Temple and Schur bounds for Ni₃ as a triangle

All 3 sites are Ni²⁺ (s = 1). H = Σ J Sᵢ·Sⱼ over 3 bonds (model values, cm⁻¹):
J = 10 on 2–3
J = 7 on 1–3
J = 4 on 1–2
Bound E(S), the lowest energy of total spin S, and find the ground state's spin.

Bounds are rounded outwards (lower ones down, upper ones up), and the terms of Schur's sum are rounded up. Errors and differences come from the printed numbers.

With S(…) summing spins, H is H₀ = 4 S₁·S₂ + 7 S(1,2)·S₃ plus V = 3 S₂·S₃. If S(1,2) has spin a, H₀ has Kambe's levels ε = −1.5 a(a+1) + 3.5 S(S+1) − 15. Also 3 S₂·S₃ ≥ −3×1×(1 + 1) = −6.

By Weyl, a sector's nth level is at least its nth ε − 6; ρ is this bound for n = 2. Its first Kambe state has ⟨H⟩ = η ≥ E, where each bond of V adds J × projection factors × the dot product of the groups it joins. V's squared elements w to other states follow from 6j symbols, and only nonzero ones are listed. Temple gives E ≥ η − Σw/(ρ − η) if η < ρ. The Schur complement gives E ≥ L if L < ρ and Σ w/(ε − 6 − L) ≤ η − L.

S = 1, 3 multiplets: a = 2 at ε = −17, 1 at −11, 0 at −8.
  η = −17 + 3×(1/2)×(−3) = −21.5, and ρ = −17.
  To a = 1 at −11: w = 3²×5/12 = 3.75
  Temple: E ≥ −21.5 − 3.75/4.5 ≥ −22.334.
  Schur: L = −22.219 works, as 3.75/5.219 ≤ 0.7186 ≤ 0.719.

S = 0, 1 multiplet: a = 1 at ε = −18.
  η = −18 + 3×(1/2)×(−2) = −21, which is E.

Diagonalization certifies −21.9373 ≤ E(1) ≤ −21.9372. Errors from that upper end, relative to η − E ≈ −21.5 + 21.9372 = 0.4372, with Schur and Ritz keeping the lowest Kambe states exactly:
  Weyl: ≥ −23 (243%)
  Temple: ≥ −22.334 (91%)
  1 state: ≥ −22.219 (64%), ≤ −21.5 (100%)
  2 states: ≥ −21.971 (7.7%), ≤ −21.898 (9.0%)
Second-order perturbation theory, −21.5 − 3.75/6 ≈ −22.125, is too low by 43% of η − E.

For other spins Weyl gives E(2) ≥ −9 from a = 2, E(3) ≥ 12 from a = 2. So S = 1 is lowest, by between −21 + 21.9372 = 0.9372 and −21 + 21.9373 = 0.9373 cm⁻¹.